Lower bounds from smaller clusters, for charges (+3, +3, −2, −2, −2) of masses (5, 5, 1.5, 1, 1)

Five point charges move in continuous three-dimensional space, with H = Σ pᵢ²/2mᵢ + Σᵢ<ⱼ qᵢqⱼ/rᵢⱼ and ħ = 1. Particles 1 to 5 have charges +3, +3, −2, −2, −2 and masses 5, 5, 1.5, 1, 1. E is the bottom of the spectrum, at zero total momentum, with identical particles symmetric in space. Labels such as 13 name groups of particles. Bound E by splitting H.

Bounds are rounded outwards (lower ones down, upper ones up). Gaps, and percentages of them, come from the printed numbers.

If H is split into pieces, E is at least the sum of their ground energies. An attraction −g/r with kinetic energy νk²/2, where the momentum k is conjugate to the separation, has the ground energy −g²/(2ν). An isolated pair has ν = 1/mᵢ + 1/mⱼ:
attracting pairs | g | ν | energy alone
13, 23 | 6 | 13/15 | −20.77
14, 15, 24, 25 | 6 | 1.2 | −15

Drop the repulsions (12, 34, 35, 45) and divide each particle's kinetic energy equally among its attractions. Rounded down, the pairs get ν₁₃ = ν₂₃ = 0.4; ν₁₄ = ν₁₅ = ν₂₄ = ν₂₅ = 17/30, so E ≥ −½[2 × 36/0.4 + 4 × 36/(17/30)] ≥ −217.06. Better, particle 1 gives 0.89 to 13, 0.06 to 14 and 0.05 to 15; 2 gives 0.89 to 23, 0.06 to 24 and 0.05 to 25; 3 gives 0.5 to 13 and 0.5 to 23; 4 gives 0.5 to 14 and 0.5 to 24; 5 gives 0.5 to 15 and 0.5 to 25. Then ν₁₃ = ν₂₃ = 0.5113; ν₁₄ = ν₂₄ = 0.512; ν₁₅ = ν₂₅ = 0.51, and E ≥ −½[2 × 36/0.5113 + 2 × 36/0.512 + 2 × 36/0.51] ≥ −211.31.

At zero total momentum p₁ can be eliminated, and any combination Σcₙpₙ with cⱼ − cᵢ = 1 (and c₁ = 0) is conjugate to the separation of i and j. A semidefinite program picks
k₁₃ = 0.4p₂ + p₃ + 0.255p₄ + 0.255p₅, ν₁₃ = 0.595
k₁₄ = 0.268p₂ + 0.17p₃ + p₄ + 0.172p₅, ν₁₄ = 0.728
k₁₅ = 0.268p₂ + 0.17p₃ + 0.172p₄ + p₅, ν₁₅ = 0.728
k₂₃ = −0.4p₂ + 0.6p₃ − 0.146p₄ − 0.146p₅, ν₂₃ = 0.595
k₂₄ = −0.268p₂ − 0.097p₃ + 0.732p₄ − 0.096p₅, ν₂₄ = 0.728
k₂₅ = −0.268p₂ − 0.097p₃ − 0.096p₄ + 0.732p₅, ν₂₅ = 0.728
To three decimals, Σνk² is 0.4p₂² + 0.865p₃² + 1.198p₄² + 1.198p₅² + 0.399p₂·p₃ + 0.4p₂·p₄ + 0.4p₂·p₅ + 0.399p₃·p₄ + 0.399p₃·p₅ + 0.399p₄·p₅, and twice the kinetic energy is 0.4p₂² + 0.867p₃² + 1.2p₄² + 1.2p₅² + 0.4p₂·p₃ + 0.4p₂·p₄ + 0.4p₂·p₅ + 0.4p₃·p₄ + 0.4p₃·p₅ + 0.4p₄·p₅. Unrounded, the latter minus the former is positive semidefinite. So E ≥ −½[2 × 36/0.595 + 4 × 36/0.728] ≥ −159.41.

A triple can also keep part of a repulsion. Each takes a positive part of the kinetic form, which fixes its three ν (rounded here, with their shares of the isolated values; the rest of each is spent in triples that lack that pair). Its energy is at least inf (hφ)/φ for its Hamiltonian h and any φ > 0 (Barta). Here log φ is a polynomial of 255 terms in compactified distances, and Bernstein expansions verify the infimum. With optimized shares:
134 (and likewise 135, 234, 235): potential −1.53/r₁₃ − 1.86/r₁₄ + 2/r₃₄, with ν₁₃ = 0.1841 (21%), ν₁₄ = 0.2721 (23%), ν₃₄ = 0.0307 (1.8%). Its pair 13 alone would have −6.358, and the triple is above −6.414.
145 (and likewise 245): potential −1.8/r₁₄ − 1.8/r₁₅ + 2/r₄₅, with ν₁₄ = 0.2649 (22%), ν₁₅ = 0.2649 (22%), ν₄₅ = 0.1117 (5.6%). Its pair 14 alone would have −6.116, and the triple is above −6.202.
123: potential −2.94/r₁₃ − 2.94/r₂₃ + 3.51/r₁₂, with ν₁₃ = 0.4152 (48%), ν₂₃ = 0.4152 (48%), ν₁₂ = 0.0042 (1.1%). Its pair 13 alone would have −10.41, and the triple is above −10.586.
124 (and likewise 125): potential −2.34/r₁₄ − 2.34/r₂₄ + 2.745/r₁₂, with ν₁₄ = 0.4520 (38%), ν₂₄ = 0.4520 (38%), ν₁₂ < 0.0001. Its pair 14 alone would have −6.057, and the triple is above −6.369.
So E ≥ −4 × 6.414 − 2 × 6.202 − 10.586 − 2 × 6.369 ≥ −61.39.

From above, 300 correlated Gaussians give E ≤ −44.85, in ball arithmetic. Relative to that energy:
pieces | E ≥ | gap | seconds
pairs, equal shares | −217.06 | 384% | –
pairs, tuned shares | −211.31 | 371% | –
pairs, mixed momenta | −159.41 | 255% | 0.02
triples | −61.39 | 37% | 91
Thus −61.39 ≤ E ≤ −44.85, from the row for triples. Triples close 86% of the gap that pairs leave.

The rest is uncertified. The triples' own trial energies add up to −60.76, so up to about 3.8% of their gap comes from bounding them, and the rest from the splitting. With the repulsions dropped, the best triples would give about −152. In the Gaussian state the repulsion is 25.2 (12), 21.8 (34, 35) and 9.76 (45), or 50% of the pairs' gap of 114.56. Each triple's mean in that state exceeds its bound. The last column is the loss, relative to |E|, of the best splitting without that triple and its copies.
triple | mean | excess, over all copies | loss without it
134 (×4) | −4.343 | 8.284 | 40%
145 (×2) | −4.122 | 4.160 | 14%
123 | −9.662 | 0.924 | 25%
124 (×2) | −4.790 | 3.158 | 46%

The relaxations' optimal ⟨1/r⟩, beside the Gaussian state's:
pairs | coupling | pairs' optimum | triples' optimum | Gaussians
12 | +9 | dropped | 2.0 | 2.80
13, 23 | −6 | 10.1 | 4.8 | 4.84
14, 15, 24, 25 | −6 | 8.24 | 3.9 | 3.69
34, 35 | +4 | dropped | 0.90 | 2.72
45 | +4 | dropped | 0.82 | 2.44